A sum of squares for ten Majorana fermions with seven couplings

The γᵢ are Hermitian, with γᵢγⱼ + γⱼγᵢ = 2δᵢⱼ, and act on 32 states, of both fermion parities. A string is a Hermitian product such as iγ₁γ₂, and squares to 1. Enclose the lowest eigenvalue E₀ of
  (a) H = γ₁γ₂γ₄γ₆ − γ₁γ₂γ₅γ₇ − 2γ₁γ₃γ₈γ₁₀ − 2γ₁γ₅γ₆γ₁₀ − 2γ₃γ₄γ₆γ₉ + 2γ₃γ₅γ₇γ₉ − γ₅γ₆γ₇γ₉
  (b) H = −2γ₁γ₂γ₄γ₆ − 3γ₁γ₂γ₅γ₇ − 4γ₁γ₃γ₈γ₁₀ + 4γ₁γ₅γ₆γ₁₀ − 4γ₃γ₄γ₆γ₉ + 3γ₃γ₅γ₇γ₉ + 4γ₅γ₆γ₇γ₉

Bounds are rounded outwards (lower ones down, upper ones up). Unless stated otherwise, percentages come from the rounded numbers as printed.

(a) Giving each term its own lowest eigenvalue, E₀ ≥ −11. The aim is to write the energy as a constant plus squares A†A, whose means cannot be negative. Take
  A₁ = 2γ₁γ₂γ₄γ₆ − γ₁γ₂γ₅γ₇ − 2γ₁γ₅γ₆γ₁₀ + 5γ₃γ₄γ₆γ₉ + 2γ₂γ₃γ₄γ₆γ₈γ₁₀ + γ₂γ₃γ₅γ₇γ₈γ₁₀ + 6γ₁γ₃γ₄γ₅γ₉γ₁₀
    A₁†A₁ = 75 − 8γ₂γ₄γ₅γ₁₀ − 20γ₁γ₂γ₃γ₉ − 6γ₁γ₃γ₈γ₁₀ − 4γ₂γ₆γ₇γ₁₀ + 10γ₁γ₂γ₃γ₄γ₅γ₆γ₇γ₉ − 24γ₃γ₄γ₆γ₉ − 20γ₂γ₈γ₉γ₁₀ − 10γ₂γ₄γ₅γ₆γ₇γ₈γ₉γ₁₀ − 60γ₁γ₅γ₆γ₁₀
  A₂ = 6γ₁γ₂γ₄γ₆ − 12γ₃γ₄γ₆γ₉ + 5γ₃γ₄γ₅γ₇ − 10γ₄γ₅γ₆γ₇ + 5γ₁γ₂γ₃γ₉ + 5γ₂γ₃γ₄γ₆γ₈γ₁₀
    A₂†A₂ = 355 + 144γ₁γ₂γ₃γ₉ − 120γ₁γ₂γ₅γ₇ − 60γ₃γ₄γ₆γ₉ − 60γ₁γ₃γ₈γ₁₀ − 120γ₅γ₆γ₇γ₉ + 240γ₃γ₅γ₇γ₉ + 120γ₁γ₂γ₄γ₆ + 120γ₂γ₈γ₉γ₁₀ − 100γ₁γ₂γ₃γ₄γ₅γ₆γ₇γ₉
  A₃ = 4γ₁γ₂γ₄γ₆ − 2γ₁γ₂γ₅γ₇ − 8γ₁γ₃γ₈γ₁₀ + 3γ₁γ₅γ₆γ₁₀ + 10γ₃γ₄γ₆γ₉ + 3γ₁γ₃γ₄γ₅γ₉γ₁₀ − 8γ₁γ₄γ₆γ₈γ₉γ₁₀
    A₃†A₃ = 266 − 16γ₄γ₅γ₆γ₇ + 24γ₂γ₄γ₅γ₁₀ − 80γ₁γ₂γ₃γ₉ − 64γ₂γ₈γ₉γ₁₀ + 12γ₂γ₆γ₇γ₁₀ + 40γ₁γ₂γ₃γ₄γ₅γ₆γ₇γ₉ + 32γ₂γ₄γ₅γ₆γ₇γ₈γ₉γ₁₀ − 110γ₃γ₄γ₆γ₉ − 60γ₁γ₅γ₆γ₁₀ − 160γ₁γ₃γ₈γ₁₀
Let W = 3A₁†A₁ + A₂†A₂ + A₃†A₃, and compare it with the energy term by term:
operator | coefficient in W | in 120H
γ₁γ₂γ₄γ₆ | 120 | 120
γ₁γ₂γ₅γ₇ | −120 | −120
γ₁γ₃γ₈γ₁₀ | 3·(−6) − 60 − 160 = −238 | −240
γ₁γ₅γ₆γ₁₀ | 3·(−60) − 60 = −240 | −240
γ₃γ₄γ₆γ₉ | 3·(−24) − 60 − 110 = −242 | −240
γ₃γ₅γ₇γ₉ | 240 | 240
γ₅γ₆γ₇γ₉ | −120 | −120
γ₂γ₄γ₅γ₁₀ | 3·(−8) + 24 = 0 | 0
γ₁γ₂γ₃γ₉ | 3·(−20) + 144 − 80 = 4 | 0
γ₂γ₆γ₇γ₁₀ | 3·(−4) + 12 = 0 | 0
γ₁γ₂γ₃γ₄γ₅γ₆γ₇γ₉ | 3·10 − 100 + 40 = −30 | 0
γ₂γ₈γ₉γ₁₀ | 3·(−20) + 120 − 64 = −4 | 0
γ₂γ₄γ₅γ₆γ₇γ₈γ₉γ₁₀ | 3·(−10) + 32 = 2 | 0
γ₄γ₅γ₆γ₇ | −16 | 0
1 | 3·75 + 355 + 266 = 846 | 0
So 120H = W − 846 − 2γ₁γ₃γ₈γ₁₀ + 2γ₃γ₄γ₆γ₉ − 4γ₁γ₂γ₃γ₉ + 30γ₁γ₂γ₃γ₄γ₅γ₆γ₇γ₉ + 4γ₂γ₈γ₉γ₁₀ − 2γ₂γ₄γ₅γ₆γ₇γ₈γ₉γ₁₀ + 16γ₄γ₅γ₆γ₇. As ⟨W⟩ ≥ 0 and no string's mean exceeds 1 in size, E₀ ≥ (−846 − 2 − 2 − 4 − 30 − 4 − 2 − 16)/120 = −7.55.

For an upper bound, start from the uniform mixture with γ₁γ₂γ₄γ₆ = γ₃γ₅γ₇γ₉ = −1, γ₃γ₄γ₆γ₉ = 1. With c = cos θ and s = sin θ, U = exp(iθG/2) has U†PU = cP + i·sPG if P anticommutes with G. Apply U in turn for
  G = iγ₁γ₃γ₆γ₇γ₉γ₁₀, c₁ = 15/17, s₁ = −8/17
  G = iγ₂γ₃γ₄γ₆γ₈γ₁₀, c₂ = 12/13, s₂ = 5/13
  G = iγ₁γ₂γ₄γ₅γ₇γ₉, c₃ = 24/25, s₃ = 7/25
Only products of the fixed strings have nonzero means in the starting state, so ⟨γ₁γ₂γ₄γ₆⟩ = −c₂c₃ = −288/325, ⟨γ₁γ₂γ₅γ₇⟩ = c₂ = 12/13, ⟨γ₁γ₃γ₈γ₁₀⟩ = s₂c₃ = 24/65, ⟨γ₁γ₅γ₆γ₁₀⟩ = −s₁ = 8/17, ⟨γ₃γ₄γ₆γ₉⟩ = c₁c₂ = 180/221, ⟨γ₃γ₅γ₇γ₉⟩ = −c₁c₂c₃ = −864/1105, ⟨γ₅γ₆γ₇γ₉⟩ = c₂s₃ = 84/325. This gives ⟨H⟩ = −288/325 − 12/13 − 2·(24/65) − 2·(8/17) − 2·(180/221) + 2·(−864/1105) − 84/325 ≤ −6.9400.

Hence −7.55 ≤ E₀ ≤ −6.9400, a gap of 8.8% of the trial energy's depth below the spectrum's mean (at 0). Numerically (uncertified) E₀ ≈ −7.1392, so the lower bound has 67% of the slack. Of the unrounded lower bound's slack in the ground state, in shares rounded to add up, the squares in turn hold 22%, 26%, 13%, and the leftover terms 39%.

(b) Term by term, E₀ ≥ −24. Take
  A₁ = 10 − 5γ₁γ₂γ₅γ₇ + 10γ₁γ₅γ₆γ₁₀ + γ₃γ₄γ₅γ₇ + 2γ₄γ₅γ₆γ₇ + 4γ₂γ₆γ₇γ₁₀ − 2γ₁γ₃γ₄γ₅γ₉γ₁₀ − 3γ₁γ₃γ₆γ₇γ₉γ₁₀
    A₁†A₁ = 259 − 180γ₁γ₂γ₅γ₇ + 240γ₁γ₅γ₆γ₁₀ + 20γ₃γ₄γ₅γ₇ + 28γ₄γ₅γ₆γ₇ + 180γ₂γ₆γ₇γ₁₀ + 10γ₁γ₂γ₃γ₄ − 20γ₁γ₂γ₄γ₆ − 40γ₁γ₄γ₇γ₁₀ − 40γ₃γ₄γ₆γ₉ + 60γ₃γ₅γ₇γ₉ − 4γ₁γ₇γ₉γ₁₀ − 16γ₂γ₄γ₅γ₁₀ − 16γ₁γ₂γ₃γ₄γ₅γ₆γ₇γ₉ + 24γ₁γ₂γ₃γ₉
  A₂ = 3γ₁γ₂γ₅γ₇ + 6γ₁γ₅γ₆γ₁₀ + 4γ₃γ₅γ₆γ₈ − γ₂γ₄γ₅γ₁₀ − 3γ₁γ₃γ₄γ₅γ₉γ₁₀ − γ₁γ₃γ₆γ₇γ₉γ₁₀
    A₂†A₂ = 72 − 36γ₂γ₆γ₇γ₁₀ + 6γ₁γ₄γ₇γ₁₀ − 48γ₁γ₃γ₈γ₁₀ − 12γ₁γ₂γ₄γ₆ − 36γ₃γ₄γ₆γ₉ + 12γ₃γ₅γ₇γ₉ − 6γ₁γ₂γ₃γ₉ + 2γ₁γ₂γ₃γ₄γ₅γ₆γ₇γ₉ − 6γ₄γ₅γ₆γ₇
  A₃ = 10γ₆ − 3γ₃ + 2γ₁γ₂γ₄ − γ₃γ₄γ₉ − 10γ₅γ₇γ₉
    A₃†A₃ = 214 − 40γ₁γ₂γ₄γ₆ − 20γ₃γ₄γ₆γ₉ + 200γ₅γ₆γ₇γ₉ − 12γ₁γ₂γ₃γ₄ + 60γ₃γ₅γ₇γ₉ − 4γ₁γ₂γ₃γ₉ − 20γ₃γ₄γ₅γ₇
Let W = A₁†A₁ + 5A₂†A₂ + A₃†A₃:
operator | in W | in 60H
γ₁γ₂γ₄γ₆ | −20 + 5·(−12) − 40 = −120 | −120
γ₁γ₂γ₅γ₇ | −180 | −180
γ₁γ₃γ₈γ₁₀ | 5·(−48) = −240 | −240
γ₁γ₅γ₆γ₁₀ | 240 | 240
γ₃γ₄γ₆γ₉ | −40 + 5·(−36) − 20 = −240 | −240
γ₃γ₅γ₇γ₉ | 60 + 5·12 + 60 = 180 | 180
γ₅γ₆γ₇γ₉ | 200 | 240
γ₃γ₄γ₅γ₇ | 20 − 20 = 0 | 0
γ₄γ₅γ₆γ₇ | 28 + 5·(−6) = −2 | 0
γ₂γ₆γ₇γ₁₀ | 180 + 5·(−36) = 0 | 0
γ₁γ₂γ₃γ₄ | 10 − 12 = −2 | 0
γ₁γ₄γ₇γ₁₀ | −40 + 5·6 = −10 | 0
γ₁γ₇γ₉γ₁₀ | −4 | 0
γ₂γ₄γ₅γ₁₀ | −16 | 0
γ₁γ₂γ₃γ₄γ₅γ₆γ₇γ₉ | −16 + 5·2 = −6 | 0
γ₁γ₂γ₃γ₉ | 24 + 5·(−6) − 4 = −10 | 0
1 | 259 + 5·72 + 214 = 833 | 0
So 60H = W − 833 + 40γ₅γ₆γ₇γ₉ + 2γ₄γ₅γ₆γ₇ + 2γ₁γ₂γ₃γ₄ + 10γ₁γ₄γ₇γ₁₀ + 4γ₁γ₇γ₉γ₁₀ + 16γ₂γ₄γ₅γ₁₀ + 6γ₁γ₂γ₃γ₄γ₅γ₆γ₇γ₉ + 10γ₁γ₂γ₃γ₉. Thus E₀ ≥ (−833 − 40 − 2 − 2 − 10 − 4 − 16 − 6 − 10)/60 = −923/60 ≥ −15.3834.

For an upper bound, start from the uniform mixture with γ₅γ₆γ₇γ₉ = γ₁γ₅γ₆γ₁₀ = −1, γ₁γ₃γ₈γ₁₀ = 1. Apply U in turn for
  G = iγ₂γ₃γ₅γ₇γ₈γ₁₀, c₁ = 4/5, s₁ = 3/5
  G = iγ₁γ₃γ₄γ₅γ₉γ₁₀, c₂ = 15/17, s₂ = −8/17
  G = iγ₃γ₆, c₃ = 40/41, s₃ = 9/41
Then ⟨γ₁γ₂γ₄γ₆⟩ = s₁s₂s₃ = −216/3485, ⟨γ₁γ₂γ₅γ₇⟩ = s₁ = 3/5, ⟨γ₁γ₃γ₈γ₁₀⟩ = c₁c₂c₃ = 480/697, ⟨γ₁γ₅γ₆γ₁₀⟩ = −c₂c₃ = −600/697, ⟨γ₃γ₄γ₆γ₉⟩ = −s₂ = 8/17, ⟨γ₃γ₅γ₇γ₉⟩ = −s₃ = −9/41, ⟨γ₅γ₆γ₇γ₉⟩ = −c₃ = −40/41. This gives ⟨H⟩ = −2·(−216/3485) − 3·(3/5) − 4·(480/697) + 4·(−600/697) − 4·(8/17) + 3·(−9/41) + 4·(−40/41) ≤ −14.3173.

Hence −15.3834 ≤ E₀ ≤ −14.3173, a gap of 7.4% of the trial energy's depth below the spectrum's mean (at 0). Numerically E₀ ≈ −14.4966, so the lower bound has 83% of the slack. The squares hold 10%, 3%, 2%, and the leftover terms 85%.